A lower bound on the ⁴S° energy of Rh⁴⁰⁺, starting from three moments of the distance between electrons

In Rh⁴⁰⁺, N = 5 electrons move around a fixed nucleus of charge Z = 45. In atomic units their nonrelativistic Hamiltonian is H = Σ h_i + Σ 1/r_ij, with h = −½∇² − Z/r and the second sum over the 10 pairs. We bound E, the lowest energy with total spin S = 3/2, orbital angular momentum L = 0 and odd parity, in the continuum and not just in a basis set. H conserves those and the z components of S and L, so we fix them all. States and levels of H always mean those of this sector. Working is shown rounded, but the final bounds have been verified in interval arithmetic from the exact integrals. Bounds on E are rounded outwards, and the windows between them come from the printed numbers. Some other working uses unrounded values, so its last digits may not match, and a number printed as zero may only be small.

Shells and pairs
The levels of h are −Z²/2n², which is −1012.5 for the K shell (1s) and −253.125 for the L shell (2s and 2p). Call everything orthogonal to them external, or X. There h ≥ −Z²/18 = −112.5. The lowest occupation of the shells is K²L³, with a one-electron energy of −(11/8)Z² = −2784.375. Its only ⁴S° term comes from the configuration 1s² 2p³.

The mean of any function of r₁₂ in a pair state is a combination of the direct and exchange radial integrals F^k and G^k of its k-th Legendre component. For Z = 1 these are:
integral | r₁₂ | 1/r₁₂ | 1/r₁₂²
F⁰(1s,1s) | 35/16 | 5/8 | 2/3
F⁰(1s,2s) | 1007/162 | 17/81 | 0.09007
G⁰(1s,2s) | −896/19683 | 16/729 | 512/10935
F⁰(1s,2p) | 2549/486 | 59/243 | 0.08833
G¹(1s,2p) | −896/2187 | 112/2187 | 256/3645
F⁰(2s,2s) | 2167/256 | 77/512 | 4/105
F⁰(2s,2p) | 2001/256 | 83/512 | 17/420
G¹(2s,2p) | −837/256 | 45/512 | 3/56
F⁰(2p,2p) | 1815/256 | 93/512 | 11/210
F²(2p,2p) | −165/256 | 45/512 | 2/21

They scale as 1/Z, Z and Z². Here are the pair states at Z = 45, with the mean number of pairs that the ⁴S° term has in each.
pair | number | integrals | ⟨r₁₂⟩ | ⟨1/r₁₂⟩ | ⟨1/r₁₂²⟩
1s² ¹S | 1 | F⁰ | 0.04861 | 28.12 | 1350
1s2s ¹S | 0 | F⁰ + G⁰ | 0.1371 | 10.43 | 277.2
1s2s ³S | 0 | F⁰ − G⁰ | 0.1391 | 8.457 | 87.57
1s2p ¹P° | 3/2 | F⁰ + (1/3)G¹ | 0.1135 | 11.69 | 226.3
1s2p ³P° | 9/2 | F⁰ − (1/3)G¹ | 0.1196 | 10.16 | 131.5
2s² ¹S | 0 | F⁰ | 0.1881 | 6.768 | 77.14
2s2p ¹P° | 0 | F⁰ + (1/3)G¹ | 0.1495 | 8.613 | 118.1
2s2p ³P° | 0 | F⁰ − (1/3)G¹ | 0.1979 | 5.977 | 45.80
2p² ¹S | 0 | F⁰ + (2/5)F² | 0.1518 | 9.756 | 183.2
2p² ³P | 3 | F⁰ − (1/5)F² | 0.1604 | 7.383 | 67.50
2p² ¹D | 0 | F⁰ + (1/25)F² | 0.1570 | 8.332 | 113.8
The pairs 2s² ¹S and 2p² ¹S have the same symmetry. The element between them, −G¹(2s,2p)/√3, is 0.04195 for r₁₂ and −2.283 for 1/r₁₂.

The upper bound
Summed over the pairs, the repulsion is 28.12 + (3/2)·11.69 + (9/2)·10.16 + 3·7.383 = 113.5, so the hydrogenic state has the energy −2670.9. With Z − q in place of Z in its orbitals, it has −(11/8)(Z² − q²) + 2.523(Z − q). That is least at q = 0.917, and gives E ≤ −2672.0. Hydrogenic orbitals with the separate charges 44.6 for 1s and 42.7 for 2p give E ≤ −2672.9.

A first lower bound
Bazley's inequality says that 1/r₁₂ ≥ Π(Π r₁₂ Π)⁻¹Π for any projector Π on pair states. For each pair we may choose Π according to where the other electrons are, since that commutes with everything that acts on the pair. Take Π to project on the KK, KL or LL pair states, whichever makes the number of K electrons 2. The resulting Hamiltonian conserves the occupation of the shells. With two K electrons, each pair within the K and L shells keeps a repulsion of 1/⟨r₁₂⟩. The exception is 2s² ¹S with 2p² ¹S, whose 2 × 2 matrix has to be inverted. That gives them 5.665 and 7.019, with −1.565 between them. All other pairs keep nothing.

In K²L³ the repulsion kept is 20.57 + (3/2)·8.809 + (9/2)·8.362 + 3·6.234 = 90.1, which gives an energy of −2694.3. In K²L²X, the K and L electrons must have spin 1. Of such terms, 1s² 2s 2p ³P° keeps the least repulsion, 20.57 + (1/2)·7.293 + (3/2)·7.187 + (1/2)·8.809 + (3/2)·8.362 + 5.053 = 57.0. In the same way, each other occupation that occurs in the sector has a floor under its energy.
occupation | one-electron energy ≥ | lowest term | repulsion kept | floor
K²L²X | −2643.8 | 1s² 2s 2p ³P° | 57.0 | −2586.8
K²LX² | −2503.1 | 1s² 2s ²S | 35.0 | −2468.1
KL⁴ | −2025.0 | – | 0 | −2025.0
KL³X | −1884.4 | – | 0 | −1884.4
KL²X² | −1743.8 | – | 0 | −1743.8
L⁵ | −1265.6 | – | 0 | −1265.6
L⁴X | −1125.0 | – | 0 | −1125.0
L³X² | −984.4 | – | 0 | −984.4
Of the remaining occupations that symmetry doesn't rule out, K²X³ has the lowest floor, −2341.9.
Every floor is higher, so E ≥ −2694.3.

Spending the spare energy
The other occupations have energy to spare, and we can trade it for more repulsion in the lowest one. Write V = 1/r₁₂, W = Π(Π r₁₂ Π)⁻¹Π and Q = 1 − Π. Bazley's inequality loses Δ = ΠVΠ − W. For any operator Y, expanding (1 − r₁₂Y)†V(1 − r₁₂Y) ≥ 0 gives V ≥ Y + Y† − Y†r₁₂Y. With Y = (1 − τ)W + τVΠ, that is V ≥ ΠVΠ − (1 − τ)²Δ + τ(QVΠ + ΠVQ). The last term takes the pair out of Π, and we remove it by completing a square with any κ > 0:
V ≥ ΠVΠ − (1 − τ)²Δ − τ²σ²/κ − κQ, where σ² = ΠV²Π − (ΠVΠ)².
The best τ is Δκ/(Δκ + σ²), which recovers τΔ. In return, a pair that is outside Π now attracts with strength κ. We use this only where the other electrons' shells are those of K²L³ less a pair in Π, with its own κ and τ for KK, KL and LL pairs, and keep Bazley's inequality elsewhere.

For example, 1s2p ³P° has Δ = 10.16 − 1/0.1196 = 1.80 and σ² = 131.5 − 10.16² = 28.3. For small κ a class of pairs recovers about κΔ²/σ². Q can be divided as well. Let a pair with both electrons external pay κ′ in place of κ. If σ′² is the share of σ² that comes from such states, then σ²/κ becomes (σ² − σ′²)/κ + σ′²/κ′. Finding σ′² takes further exact integrals, beyond the three moments. Summed over the pairs:
pairs | Δ | σ² | σ′² | Δ²/σ²
KK | 7.55 | 559 | 388 | 0.10
KL | 12.4 | 262 | 97.3 | 0.59
LL | 3.45 | 39.0 | 21.9 | 0.30

Each other occupation pays for every pair whose removal leaves the same shells as removing a pair from K²L³. Its spare energy, the height of its floor above −2694.3, has to cover both that payment and the gain in the bound.
occupation | spare energy | payment
K²L²X | 107.5 | 2κ_KL + 2κ_LL
K²LX² | 226.1 | κ′_LL
KL⁴ | 669.3 | 4κ_KK + 6κ_KL
KL³X | 809.9 | κ_KK + 3κ_KL
KL²X² | 950.5 | κ′_KL
L⁵ | 1429 | 10κ_KK
L⁴X | 1569 | 4κ_KK
L³X² | 1710 | κ′_KK

The occupation with the least to spare for each payment is K²L²X. A unit of its spare energy buys at first 0.59/2 = 0.29 from KL pairs or 0.30/2 = 0.15 from LL pairs, if κ′ = κ. It pays nothing for KK pairs, so only the other occupations limit κ_KK. We optimize the prices in several forms, to two digits, and note which occupation has the least left over.
form | κ_KK | κ_KL | κ_LL | κ′_KK | κ′_KL | κ′_LL | least left over | gain
all equal | 24 | 24 | 24 | 24 | 24 | 24 | K²L²X | 10.8
only KK pairs | 140 | 0 | 0 | 140 | 0 | 0 | L⁵ | 4.9
only KK and KL pairs | 93 | 47 | 0 | 93 | 47 | 0 | K²L²X | 12.8
only KK and LL pairs | 140 | 0 | 49 | 140 | 0 | 49 | K²L²X | 7.7
κ′ = κ in each class | 110 | 33 | 13 | 110 | 33 | 13 | K²L²X | 13.9
all free | 110 | 34 | 11 | 1600 | 930 | 200 | K²L²X | 17.3

The proof
KK pairs: σ²/κ is 171/110 + 388/1600 = 1.80, so take τ = 0.81 ≈ 7.55/(7.55 + 1.80). The loss is 0.19²·7.55 + 0.81²·1.80 = 1.45.
KL pairs: σ²/κ is 164/34 + 97.3/930 = 4.94, so take τ = 0.72 ≈ 12.4/(12.4 + 4.94). The loss is 0.28²·12.4 + 0.72²·4.94 = 3.53.
LL pairs: σ²/κ is 17.1/11 + 21.9/200 = 1.66, so take τ = 0.67 ≈ 3.45/(3.45 + 1.66). The loss is 0.33²·3.45 + 0.67²·1.66 = 1.12.
So K²L³ keeps a repulsion of 113.5 − 6.1 = 107.4, for an energy of −2677.0. After paying, the lowest other floors are −2586.8 − 2·34 − 2·11 = −2676.8 for K²L²X, −1743.8 − 930 = −2673.8 for KL²X² and −2025.0 − 4·110 − 6·34 = −2669.0 for KL⁴.

Result
−2677.0 ≤ E ≤ −2672.9. The window of 4.1 is 3.6% of the hydrogenic state's repulsion, where Bazley's inequality alone left 21.4. For comparison, we try the hydrogenic states of six other terms, each at its best q. Two come out below our window, and the higher of those is 1s² 2s 2p² ⁴P. It has a repulsion of 2.390Z, so with q = 0.869 its energy is at most −2677.8. That proves that the lowest ⁴S° state lies at least 0.8 above the lowest ⁴P state.